Magnetization curves of an Ising model on the breathing pyrochlore lattice, with J₁, J₂, J₃ and J₄′

The infinite breathing pyrochlore lattice has sites (0,0,0), (2,2,0), (2,0,2), (0,2,2), repeated with periods (5,5,0), (5,0,5) and (0,5,5), with metric R² = x² + y² + z². Each site has a spin σ = ±1, and H = Σ J σᵢσⱼ, counting each pair once, with couplings labelled by symmetry class.

class | R² | example | pairs per site
1 | 8 | (0,0,0) to (2,2,0) | 3/2
2 | 18 | (−3,−3,0) to (0,0,0) | 3/2
3 | 38 | (0,0,0) to (5,−3,2) | 6
4′ | 50 | (0,0,0) to (5,5,0) | 3

Bound the least energy per site E₀ at each magnetization M from 0 to 1, for (J₁, J₂, J₃, J₄′) = (5, −1, 1, 1), (−5, −3, 2, 3), (6, 1, 2, −1) and (10, −1, 10, 10).

With spatial averages M = ⟨σ⟩ and C = ⟨σᵢσⱼ⟩, the energy per site is E = (3/2)J₁C₁ + (3/2)J₂C₂ + 6J₃C₃ + 3J₄′C₄′. An inequality that holds in every state of a small cluster can be averaged over all the cluster's symmetry images. That makes it a linear constraint on these moments in any configuration, periodic or not. Below, a, b, c, … are the values on a cluster's sites, in order, and brackets give the classes of their pairs. Coexisting domains of two structures attain the chord between their points (M, E). Kanamori's method proves a chord to be E₀ by writing E minus the chord as a sum of nonnegative terms.

For (5, −1, 1, 1), E = (15/2)C₁ − (3/2)C₂ + 6C₃ + 3C₄′. A search of periodic cells suggests these structures, with moments (M, C₁, C₂, C₃, C₄′):
I: σ = −1 only where y ≡ 0, 7 mod 10 (8-site cell); (0, −1/3, 1, −1/3, −1/3); E = −7
II: σ = −1 only at (0,−3,−3), (−3,0,−3), (−3,−3,0), (0,0,0), with periods (10,0,0), (0,10,0), (0,0,10) (16-site cell); (1/2, 0, 1, 0, 0); E = −3/2
III: σ = +1 everywhere; (1, 1, 1, 1, 1); E = 15

On the straight row a (−3,−3,0), b (0,0,0), c (2,2,0) [bc in class 1; ab in 2; ac in 4′], ⟨(a−b+c)²⟩ = 3 − 2C₁ − 2C₂ + 2C₄′ ≥ 1, as the sum is odd, so L₁ = 1 − C₁ − C₂ + C₄′ ≥ 0.
On the triangle a (5,2,−3), b (0,0,0), c (5,5,0) [ac in 2; ab in 3; bc in 4′], (a+b−c)² ≥ 1 gives L₂ = 1 − C₂ + C₃ − C₄′ ≥ 0.
On the tetrahedron a (0,0,0), b (5,5,0), c (2,0,2), d (0,2,2) [ac, ad, cd in 1; bc, bd in 3; ab in 4′], ⟨(a+b+c+d−1)²⟩ = 5 − 8M + 6C₁ + 4C₃ + 2C₄′ ≥ 1, so L₃ = 2 − 4M + 3C₁ + 2C₃ + C₄′ ≥ 0.
Chord I–II is exact, as E − (11M − 7) = (3/4)L₁ + (1/2)L₂ + (11/4)L₃ + (1/4)(1 − C₂) ≥ 0.
On (0,0,0), (5,5,0) [in class 4′], L₄ = ⟨(1−a)(1−b)⟩ = 1 − 2M + C₄′ ≥ 0.
On (0,0,0), (5,−3,2) [in class 3], L₅ = ⟨(1−a)(1−b)⟩ = 1 − 2M + C₃ ≥ 0.
On (0,0,0), (2,2,0) [in class 1], L₆ = ⟨(1−a)(1−b)⟩ = 1 − 2M + C₁ ≥ 0.
Chord II–III is exact, as E − (33M − 18) = (3/2)L₂ + (9/2)L₄ + (9/2)L₅ + (15/2)L₆ ≥ 0.

So in a field, with energy E − hM, M = 0 for 0 < h < 11, M = 1/2 for 11 < h < 33 and M = 1 for h > 33. A linear program at fixed M also bounds E₀, starting from the range that the one-site moment leaves each term alone (Fréchet's inequalities). The table gives its bound at the M of I and II as larger clusters are admitted, and the worst gap there, relative to the 7 by which I beats a random arrangement with the same M, which has E = 0.

M | 0 | 1/2 | gap
each term alone (Fréchet) | −18 | −3/2 | 157%
plus L on ≤ 3 sites | −18 | −3/2 | 157%
plus L on ≤ 4 sites | −7 | −3/2 | 0

For (−5, −3, 2, 3), E = −(15/2)C₁ − (9/2)C₂ + 12C₃ + 9C₄′. The candidates are:
IV: σ = −1 only where y ≡ 0 mod 2 (8-site cell); (0, 1, −1/3, −1/3, −1/3); E = −13
V: σ = −1 only at (0,0,0), (2,2,0), (2,0,2), (0,2,2), with periods (10,0,0), (0,10,0), (0,0,10) (16-site cell); (1/2, 1, 0, 0, 0); E = −15/2
III: M = 1, E = 9

On (−3,−3,0), (0,0,0), (2,0,2) [bc in 1; ab in 2; ac in 3], (a−b+c)² ≥ 1 gives L₇ = 1 − C₁ − C₂ + C₃ ≥ 0.
On a (0,−3,−3), b (−3,0,−3), c (−3,−3,0), d (0,0,0), e (2,2,0), f (2,0,2) [de, df, ef in 1; ab, ac, ad, bc, bd, cd in 2; ae, af, be, cf in 3; bf, ce in 4′], ⟨(a+b+c−d+e+f−1)²⟩ = 7 − 8M − 2C₁ + 8C₃ + 4C₄′ ≥ 1, so L₈ = 3 − 4M − C₁ + 4C₃ + 2C₄′ ≥ 0.
Chord IV–V is exact, as E − (11M − 13) = (7/2)L₁ + L₇ + (11/4)L₈ + (1/4)(1 − C₁) ≥ 0.
Chord V–III is exact, as E − (33M − 24) = (9/2)L₁ + (9/2)L₄ + 12L₅ + 3(1 − C₁) ≥ 0.
So M = 0 for 0 < h < 11, M = 1/2 for 11 < h < 33 and M = 1 for h > 33. At M = 0 the linear program's bound, with Fréchet's inequalities always kept, drops from −13 to −33/2 without L₁, −69/5 without L₇ and −24 without L₈. No other single L matters there.

For (6, 1, 2, −1), E = 9C₁ + (3/2)C₂ + 12C₃ − 3C₄′. The candidates are:
VI: σ = −1 only where y ≡ 0 mod 5 (4-site cell); (0, −1/3, −1/3, −1/3, 1); E = −21/2
VII: σ = −1 only where x + z ≡ 4 mod 5 (4-site cell); (1/2, 0, 0, 0, 1); E = −3
III: M = 1, E = 39/2

On the regular tetrahedron a (0,−3,−3), b (−3,0,−3), c (−3,−3,0), d (0,0,0) [all pairs in class 2], ⟨(a+b+c+d−1)²⟩ = 5 − 8M + 12C₂ ≥ 1, so L₉ = 1 − 2M + 3C₂ ≥ 0.
On the regular tetrahedron a (0,0,0), b (2,2,0), c (2,0,2), d (0,2,2) [all pairs in class 1], ⟨(a+b+c+d−1)²⟩ = 5 − 8M + 12C₁ ≥ 1, so L₁₀ = 1 − 2M + 3C₁ ≥ 0.
On (7,0,−3), (0,0,0), (5,5,0) [ac in 3; bc in 4′; ab in a further class 5, with R² = 58], (a−b+c)² ≥ 1 gives 1 + C₃ − C₄′ − C₅ ≥ 0. On the tetrahedron a (5,2,−3), b (7,−3,0), c (0,0,0), d (2,0,2) [cd in 1; ab, ac, ad, bd in 3; bc in 5], ⟨(a+b+c+d−1)²⟩ = 5 − 8M + 2C₁ + 8C₃ + 2C₅ ≥ 1, so 2 − 4M + C₁ + 4C₃ + C₅ ≥ 0. Adding these two cancels C₅ and leaves L₁₁ = 3 − 4M + C₁ + 5C₃ − C₄′ ≥ 0.
Chord VI–VII is exact, as E − (15M − 21/2) = (1/2)L₉ + (11/5)L₁₀ + (12/5)L₁₁ + (3/5)(1 − C₄′) ≥ 0.
On (−3,−3,0), (0,0,0) [in class 2], L₁₂ = ⟨(1−a)(1−b)⟩ = 1 − 2M + C₂ ≥ 0.
Chord VII–III is exact, as E − (45M − 51/2) = 12L₅ + 9L₆ + (3/2)L₁₂ + 3(1 − C₄′) ≥ 0.
So M = 0 for 0 < h < 15, M = 1/2 for 15 < h < 45 and M = 1 for h > 45. At M = 0 the linear program's bound drops from −21/2 to −23/2 without L₉, −361/26 without L₁₀ and −29/2 without L₁₁. No other single L matters there.

For (10, −1, 10, 10), E = 15C₁ − (3/2)C₂ + 60C₃ + 30C₄′. The candidates are:
I: M = 0, E = −73/2
VIII: σ = −1 only at (2,0,−8), (−3,0,−3), (0,7,−3), (2,−8,0), (−3,−3,0), (0,0,0), (−3,7,0), (−8,0,2), (0,2,2), (0,5,5), (0,−3,7), (0,0,10), with periods (10,−5,5), (5,10,−5), (−5,5,10) (28-site cell); (1/7, −1/7, 3/7, −2/7, −3/7); E = −459/14
II: M = 1/2, E = −3/2
III: M = 1, E = 207/2

On a (−3,0,−3), b (−3,−3,0), c (0,0,0), d (2,2,0), e (2,0,2), f (0,2,2) [cd, ce, cf, de, df, ef in 1; ab, ac, bc in 2; ad, af, be, bf in 3; ae, bd in 4′], ⟨(a+b−c+d+e+f−1)²⟩ = 7 − 8M − 2C₂ + 8C₃ + 4C₄′ ≥ 1, so L₁₃ = 3 − 4M − C₂ + 4C₃ + 2C₄′ ≥ 0.
On a (0,−3,−3), b (−3,0,−3), c (−3,−3,0), d (0,0,0), e (2,2,0), f (2,0,2), g (0,2,2) [de, df, dg, ef, eg, fg in 1; ab, ac, ad, bc, bd, cd in 2; ae, af, be, bg, cf, cg in 3; ag, bf, ce in 4′], ⟨(a+b+c−d+e+f+g)²⟩ = 7 + 12C₃ + 6C₄′ ≥ 1, so L₁₄ = 1 + 2C₃ + C₄′ ≥ 0.
Chord I–VIII is exact, as E − (26M − 73/2) = 5L₃ + (3/2)L₁₃ + 22L₁₄ ≥ 0.
On a (0,−3,−3), b (−3,0,−3), c (5,2,−3), d (2,5,−3), e (−3,−3,0), f (0,0,0), g (2,2,0), k (5,5,0), l (5,−3,2), m (2,0,2), o (0,2,2), p (−3,5,2), r (2,−3,5), s (5,0,5), t (−3,2,5), u (0,5,5), add these lines, whose means follow the arrows:
  −3(a + b + c + d + e + k + l + p + r + s + t + u) − 9(f + g + m + o) → −72M
  2(fg + fm + fo + gm + go + mo) → 12C₁
  ab + ae + be + cd + ck + dk + lr + ls + pt + pu + rs + tu − (af + bf + cg + dg + ef + gk + lm + mr + ms + op + ot + ou) → 0, in class 2
  2(ag + am + bg + bo + cf + cm + df + do + em + eo + fl + fp + fr + ft + gl + gp + gs + gu + km + ko + mt + mu + or + os) → 48C₃
  2(ao + bm + co + dm + eg + fk + fs + fu + gr + gt + lo + mp) → 24C₄′
Over 2¹⁶ states the least sum is −36, so L₁₅ = 3 − 6M + C₁ + 4C₃ + 2C₄′ ≥ 0.
Chord VIII–II is exact, as E − ((438/5)M − 453/10) = (3/5)L₃ + (3/2)L₁₃ + (66/5)L₁₅ ≥ 0.
Chord II–III is exact, as E − (210M − 213/2) = 30L₄ + 60L₅ + 15L₆ + (3/2)(1 − C₂) ≥ 0.
So M = 0 for 0 < h < 26, M = 1/7 for 26 < h < 438/5, M = 1/2 for 438/5 < h < 210 and M = 1 for h > 210. At M = 0 the linear program's bound drops from −73/2 to −453/10 without L₁₄. No other single L matters there.

The searches whose results were kept took 1 s.